Bounds on the charge gap of as-indacene in the Hubbard model

The molecule is C₁₂H₈, with the SMILES C1=CC2=CC=C3C=CC=C3C2=C1. Its 12 carbons, numbered in that order, have one π orbital each, and the 14 bonds are 1–2–…–12, 1–12, 3–11 and 6–10. The Hamiltonian is H = −t Σ hᵢⱼ + U Σ nᵢ↑nᵢ↓, where hᵢⱼ = Σσ (c†ᵢσ cⱼσ + h.c.) hops along a bond. Here t = 1 and U = 4, so energies are in units of t.

E(N) is the lowest energy of this finite lattice model with N π electrons and any spin. We bound Δ = E(13) + E(11) − 2E(12), the model's ionization energy less its electron affinity.

Bounds are rounded outwards (lower ones down, upper ones up). Differences and percentages come from the printed numbers.

The Hückel levels are −2.4605, −1.9377, −1.4142, −1, −0.8323, −0.3046, −0.2391, 1, 1.4142, 1.6996, 1.7559 and 2.3187, so 12 free electrons close a shell below a gap of 0.0655. Atom by atom, the frontier orbitals are (0.25, 0.41, −0.13, −0.10, 0.10, 0.13, −0.41, −0.25, 0.34, 0.36, −0.36, −0.34) at −0.3046 and (0.20, −0.32, −0.28, 0.37, 0.37, −0.28, −0.32, 0.20, 0.37, −0.11, −0.11, 0.37) at −0.2391.

energy | N = 11 | N = 12 | N = 13 | second difference
free electrons | −15.5940 | −15.8986 | −16.1377 | 0.0655
least interaction energy | 0 | 0 | 4 | 4
best determinant found (upper bounds) | −6.971 | −5.862 | −3.194 | 1.559
Lanczos vector (upper bounds) | −8.596 | −7.424 | −5.013 | 1.239

The Lanczos vectors have spins 1/2, 0 and 1/2. To prove Δ > 0, lower bounds on E(11) and E(13) must add up to more than 2×(−7.424) = −14.848. For each N we minimize ⟨H⟩ over moments for which ⟨A†B⟩ is a positive semidefinite matrix and ⟨A†(Σnᵢ − N)⟩ = 0, averaging over the symmetry (1↔8, 2↔7, 3↔6, 4↔5, 9↔12, 10↔11), and verify the dual solution in interval arithmetic. For N = 11 and 13 every multiplet has a member with total Sᶻ = ½, so that is fixed too. Rung 0 draws A and B from 1, cᵢσ, nᵢ, nᵢ↑nᵢ↓, cᵢ↑cᵢ↓ and the spins Sᵢ, and each later rung adds a family, all together with adjoints, spin-rotated images and i ↔ j.

rung | added | most moments | seconds | E(11) ≥ | E(12) ≥ | E(13) ≥ | Δ ≥ | Δ ≤
0 | – | 468 | 0.8 | −15.595 | −15.818 | −12.128 | −12.875 | 18.027
1 | nᵢ↓cᵢ↑ on the 12 atoms | 672 | 1.2 | −10.302 | −9.005 | −6.446 | −1.900 | 4.401
2 | Sᶻᵢcⱼ↑ + S⁻ᵢcⱼ↓ on the 14 bonds | 1618 | 8.7 | −9.541 | −8.183 | −5.783 | −0.476 | 2.757
3 | c†ᵢσ cⱼσ′ and cᵢσ cⱼσ′ on the 14 bonds | 2982 | 45 | −9.511 | −8.117 | −5.746 | −0.409 | 2.625
4 | c†ⱼ↓cᵢ↑cᵢ↓ on the 14 bonds | 4426 | 107 | −9.461 | −8.087 | −5.694 | −0.307 | 2.565

No rung decides the sign of Δ, which the trial states put at 1.239. The last brackets on the three energies are 0.865, 0.663 and 0.681 wide, which makes that on Δ 2.872 wide, or 232% of the trial states' |Δ|.

Rung 3 gives these bounds when it is told less about the sector.

rung 3 with | E(11) ≥ | E(12) ≥ | E(13) ≥ | Δ ≥ | Δ ≤
no condition on Sᶻ | −9.563 | −8.117 | −5.826 | −0.541 | 2.625
only ⟨Σnᵢ⟩ = N | −9.563 | −8.117 | −5.826 | −0.541 | 2.625

These are some of the last rung's uncertified moments, with the symmetry-averaged trial states' in brackets.

moment | N = 11 | N = 12 | N = 13
⟨n₁⟩ | 0.933 (0.939) | 1.002 (1.008) | 1.081 (1.079)
⟨n₂⟩ | 0.921 (0.930) | 1.001 (1.004) | 1.083 (1.083)
⟨n₃⟩ | 0.910 (0.935) | 1.002 (0.998) | 1.095 (1.112)
⟨n₄⟩ | 0.910 (0.914) | 0.993 (0.991) | 1.059 (1.058)
⟨n₉⟩ | 0.921 (0.886) | 1.001 (1.002) | 1.086 (1.082)
⟨n₁₀⟩ | 0.904 (0.895) | 1.002 (0.997) | 1.097 (1.087)
Σ⟨nᵢ↑nᵢ↓⟩ | 0.892 (1.055) | 1.224 (1.303) | 1.954 (2.095)

For other values of U rung 2 gives:

U | E(11) | E(12) | E(13) | Δ ≥ | trial Δ | Δ ≤
1 | [−13.477, −13.280] | [−13.331, −13.121] | [−12.952, −12.812] | −0.187 | 0.150 | 0.570
2 | [−11.827, −11.353] | [−11.231, −10.802] | [−10.222, −9.854] | −0.445 | 0.397 | 1.255
8 | [−7.218, −5.958] | [−4.961, −4.202] | [0.710, 1.777] | 1.896 | 4.223 | 5.741
16 | [−5.479, −4.248] | [−2.631, −2.182] | [10.530, 11.608] | 9.415 | 11.724 | 12.622